The first electron miniband of a GaAs/AlGaAs superlattice with six layers in 37.5 nm

At zero in-plane momentum, an electron's envelope u(z) has H = −(d/dz) p (d/dz) + V, with p = (38.1/m) meV nm² for a relative mass m. These model layers repeat without end:

layer | material | d (nm) | V (meV) | m
1 | Al0.2Ga0.8As | 1.5 | 165 | 0.084
2 | GaAs | 10 | 0 | 0.067
3 | Al0.2Ga0.8As | 4 | 165 | 0.084
4 | GaAs | 10 | 0 | 0.067
5 | Al0.2Ga0.8As | 2 | 165 | 0.084
6 | GaAs | 10 | 0 | 0.067

Enclose miniband 1 for all Bloch vectors, in meV.

All bounds are rounded outwards (lower ones down, upper ones up). Widths, gaps and percentages come from the printed bounds.

A free (Neumann) cut lets u jump, so it can only lower the levels. A hard (Dirichlet) one forces u = 0, and can only raise them. Neither leaves any dependence on the Bloch vector. Cutting all six interfaces leaves boxes with levels V + p(jπ/d)², from j = 0 if free and j = 1 if hard. Here p ≈ 453.6, 568.7, 453.6, 568.7, 453.6, 568.7 and pπ²/d² ≈ 1990, 56.1, 280, 56.1, 1119, 56.1. Rounded outwards, the free levels start 0, 0 and the hard ones 57, 57.

Cutting through the middles of layers 1, 3 and 5 leaves three wells.

between layers | lowest free levels ≥ | lowest hard levels ≤
1 and 3 | 19.84 | 35.29
3 and 5 | 21.51 | 33.99, 136.23
5 and 1 | 17.28, 80.92 | 39.01

Sorted, these put miniband 1 in [17.28, 33.99] and miniband 2 above 19.84, which doesn't separate them.

Each level is certified by a count. A layer's solution with end values u and w gives ⟨H − E⟩ = a(u² + w²) − 2buw, where q = √(|E − V|/p), a = pq cot qd and b = pq/sin qd (hyperbolic if E < V). Adding these forms gives an exact Schur complement, a cyclic matrix in which neighbouring interfaces couple by −b (the last by +b if u is antiperiodic). So the levels below E number Σ ⌊qd/π⌋, over layers with E > V, plus that matrix's negative pivots (Wittrick–Williams).

By Floquet theory the bottom of miniband 1 is the first periodic level. At E = 19.14, with p and q unrounded in the later columns:

layer | E − V | q | qd | a | b
1 | −145.86 | 0.5671 | 0.851 | 372.019 | 268.776
2 | 19.14 | 0.1835 | 1.835 | −28.181 | 108.066
3 | −145.86 | 0.5671 | 2.268 | 262.781 | 53.812
4 | 19.14 | 0.1835 | 1.835 | −28.181 | 108.066
5 | −145.86 | 0.5671 | 1.134 | 316.592 | 184.588
6 | 19.14 | 0.1835 | 1.835 | −28.181 | 108.066

From the interface before layer 1, the diagonal is 343.838, 343.838, 234.600, 234.600, 288.411, 288.411 and the corner entry −108.066. These rounded entries have pivots 344, 134, 147, 215, 234, 0.55, of the same signs as the exact ones, so the count is 0 + 0 = 0 and the bottom is above 19.14.

The top of miniband 1 is the first antiperiodic level. At E = 20.03:

layer | E − V | q | qd | a | b
1 | −144.97 | 0.5653 | 0.848 | 371.613 | 268.964
2 | 20.03 | 0.1877 | 1.877 | −33.716 | 111.924
3 | −144.97 | 0.5653 | 2.261 | 262.056 | 54.028
4 | 20.03 | 0.1877 | 1.877 | −33.716 | 111.924
5 | −144.97 | 0.5653 | 1.131 | 316.084 | 184.811
6 | 20.03 | 0.1877 | 1.877 | −33.716 | 111.924

From the interface before layer 1, the diagonal is 337.897, 337.897, 228.340, 228.340, 282.368, 282.368 and the corner entry 111.924. These rounded entries have pivots 338, 124, 127, 205, 221, −0.25, of the same signs as the exact ones, so the count is 0 + 1 = 1 and the top is below 20.03.

Bisecting on the same count gives the levels for each choice of cut:

cut at | bottom ≥ | top ≤ | excess over the last row's width | time
every interface | 0 | 57 | 6399% | –
every barrier | 17.28 | 33.99 | 1805% | 75 ms
middle of layer 1 only | 18.77 | 24.01 | 497% | 38 ms on average
middle of layer 2 only | 17.74 | 22.06 | 393% | –
middle of layer 3 only | 19.123 | 20.068 | 7.8% | –
middle of layer 4 only | 18.61 | 20.62 | 129% | –
middle of layer 5 only | 18.57 | 22.02 | 293% | –
middle of layer 6 only | 18.48 | 24.99 | 642% | –
no cut | 19.149 | 20.026 | – | 34 ms

The free cut in layer 5 loses about 0.58 at the bottom. Adding γu² just after it and subtracting γu² just before it changes nothing in the uncut crystal, but makes the bound 18.953 at γ = 21, 19.149 at γ = 43 and 17.016 at γ = 85 meV nm. These γ are chosen from the uncut crystal's edge state, as about half, once and twice its p(du/dz)/u ≈ 42.7 there.

With no cut, the bottom is also at most 19.150 and the top at least 20.025, so the width lies in [0.875, 0.877]. Miniband 2 starts in [25.177, 25.178], so the gap above lies in [5.151, 5.153].